Ground-state bootstrap of a double well coupled to two harmonic modes

On the whole of ℝ³, with ħ = 1, H = ½(p_x² + p_y² + p_z²) + V and
  V = 0.25(x² − 1)² − 0.25x + 0.25(y − x)² + (z − y)².
Bound the ground energy E₀ on both sides.

Bounds, including derived ones, are rounded outwards (lower ones down, upper ones up). Widths and growth factors come from the printed numbers, and keep two significant digits.

Expanded, V = 0.25x⁴ − 0.25x² − 0.5xy + 1.25y² − 2yz + z² − 0.25x + 0.25. The partial derivatives of V are
  V_x = x³ − 0.5x − 0.5y − 0.25
  V_y = −0.5x + 2.5y − 2z
  V_z = −2y + 2z
Stationarity, ⟨[H, O]⟩ = 0, gives
  O = xp_x: ⟨p_x²⟩ = ⟨x⁴⟩ − 0.5⟨x²⟩ − 0.5⟨xy⟩ − 0.25⟨x⟩
  O = yp_y: ⟨p_y²⟩ = −0.5⟨xy⟩ + 2.5⟨y²⟩ − 2⟨yz⟩
  O = zp_z: ⟨p_z²⟩ = −2⟨yz⟩ + 2⟨z²⟩
  O = p_x: ⟨x³⟩ − 0.5⟨x⟩ − 0.5⟨y⟩ − 0.25 = 0
  O = p_y: −0.5⟨x⟩ + 2.5⟨y⟩ − 2⟨z⟩ = 0
So E₀ = ⟨ε⟩, with ε = 0.75x⁴ − 0.5x² − xy + 2.5y² − 4yz + 2z² − 0.375x + 0.25.

Every state has ⟨O†O⟩ ≥ 0, and the ground state also has ⟨O†[H, O]⟩ ≥ 0, as O cannot lower its energy. For O = ∂_x + W, with a polynomial W, these are ⟨P⟩ ≥ 0 and ⟨N⟩ ≥ 0, where
  P = xV_x + W² − W_x, N = ½V_xx − 2WV_x + 0.5|∇W|², and likewise in the other variables.

From below:
  O = ∂_x − 0.29 + 0.67x − 0.3y − 0.14z + 0.24x²: P₁ = 1.0576x⁴ + 0.3216x³ − 0.144x²y − 0.0672x²z − 0.1903x² − 0.902xy − 0.1876xz + 0.09y² + 0.084yz + 0.0196z² − 1.1186x + 0.174y + 0.0812z − 0.5859
  O = ∂_y − 0.17 − 0.34x + 1.3y − 0.84z + 0.14x²: P₂ = 0.0196x⁴ − 0.0952x³ + 0.364x²y − 0.2352x²z + 0.068x² − 1.384xy + 0.5712xz + 4.19y² − 4.184yz + 0.7056z² + 0.1156x − 0.442y + 0.2856z − 1.2711
  O = ∂_z − 0.16 − 0.17x − 0.84y + 1.1z + 0.13x²: P₃ = 0.0169x⁴ − 0.0442x³ − 0.2184x²y + 0.286x²z − 0.0127x² + 0.2856xy − 0.374xz + 0.7056y² − 3.848yz + 3.21z² + 0.0544x + 0.2688y − 0.352z − 1.0744
  ε − 0.5P₁ − 0.5P₂ − 0.5P₃ = 0.20295x⁴ − 0.0911x³ − 0.0008x²y + 0.0082x²z − 0.4325x² + 0.0002xy − 0.0048xz + 0.0072y² − 0.026yz + 0.0324z² + 0.0993x − 0.0004y − 0.0074z + 1.7157
This equals 1.47 + vᵀGv, where the positive pivots of G's Gaussian elimination show that it is a sum of squares:
  v = (z, y, x², x, 1), G = [0.0324, −0.013, 0.0041, −0.0024, −0.0037; −0.013, 0.0072, −0.0004, 0.0001, −0.0002; 0.0041, −0.0004, 0.20295, −0.04555, −0.222; −0.0024, 0.0001, −0.04555, 0.0115, 0.04965; −0.0037, −0.0002, −0.222, 0.04965, 0.2457], pivots ≈ 0.032, 0.0020, 0.20, 0.0010, 0.0027
Hence E₀ ≥ 1.47.

Give weight 1 to x and weight 2 to y, z and each momentum. Both conditions, for all O up to a total weight, and stationarity, for products of two such O, form a semidefinite program in the moments. Its least and greatest ⟨H⟩ bound E₀, and its duals are checked exactly. The width between the bounds is relative to the zero-point energy, E₀ − min V ≈ 1.97.

constraints | free moments | lower | upper | width | seconds
⟨V⟩ with position moments only | 13 | −0.2641 | none | — | 0.01
weight 2, without ⟨O†[H, O]⟩ ≥ 0 | 9 | 1.49 | none | — | 0.02
weight 2 (8 operators) | 10 | 1.49 | 1.96 | 0.24 | 0.03
weight 3 (14 operators) | 28 | 1.6924 | 1.743 | 0.026 | 0.08
weight 4 (35 operators) | 60 | 1.7014590 | 1.701487 | 1.4×10⁻⁵ | 0.6
weight 5 (56 operators) | 136 | 1.70146830 | 1.70146841 | 5.6×10⁻⁸ | 6

Trial states give E₀ ≤ 1.97 (Hartree product) and E₀ ≤ 1.70146836 (24 oscillator states a variable). The bootstrap's upper bound passes the first at weight 2.

With constraints left out at weight 4, each bound's distance from the opposite end of the best interval, [1.70146830, 1.70146836], grows by the factor in brackets:

restriction | lower | upper
momenta appear in no product | 1.690 (×1200) | 1.93 (×12000)
⟨O†O⟩ only without momenta | 1.20 (×54000) | 1.724 (×1200)
⟨O†[H, O]⟩ ≥ 0 only to weight 3, stationarity kept | 1.6971 (×470) | 1.742 (×2200)
⟨O†O⟩ only to weight 3 | 1.70133 (×15) | 1.7041 (×140)
no O of weight 4 acts on x | 1.6940 (×800) | 1.725 (×1300)

The same constraints bound other means. The further columns are uncertified.

mean of | certified at weight 4 | a loose optimum at weight 2, without ⟨O†[H, O]⟩ ≥ 0 | Hartree product state
x | [0.47162, 0.47174] | 0.11 | 0.54
y | [0.47162, 0.47174] | 0.11 | 0.54
z | [0.47162, 0.47174] | 0.11 | 0.54
x² | [0.75207, 0.75222] | 1.10 | 0.74
y² | [0.95860, 0.95875] | 1.13 | 0.61
z² | [1.04471, 1.04485] | 1.20 | 0.65
xy | [0.43286, 0.43301] | 0.66 | 0.29
yz | [0.75588, 0.75602] | 0.92 | 0.29
xz | [0.41147, 0.41162] | 0.63 | 0.29

The covariance of x and y is in [0.21032, 0.21059], so they are correlated. The variance of x is at least 0.529, so the dipole sum rule makes its polarizability at least 4 × 0.529² ≥ 1.119. The harmonic approximation min V + ½Σω, with min V ≈ −0.264 and ω ≈ 0.44, 1.76, 2.09, gives 1.881, which is provably too high.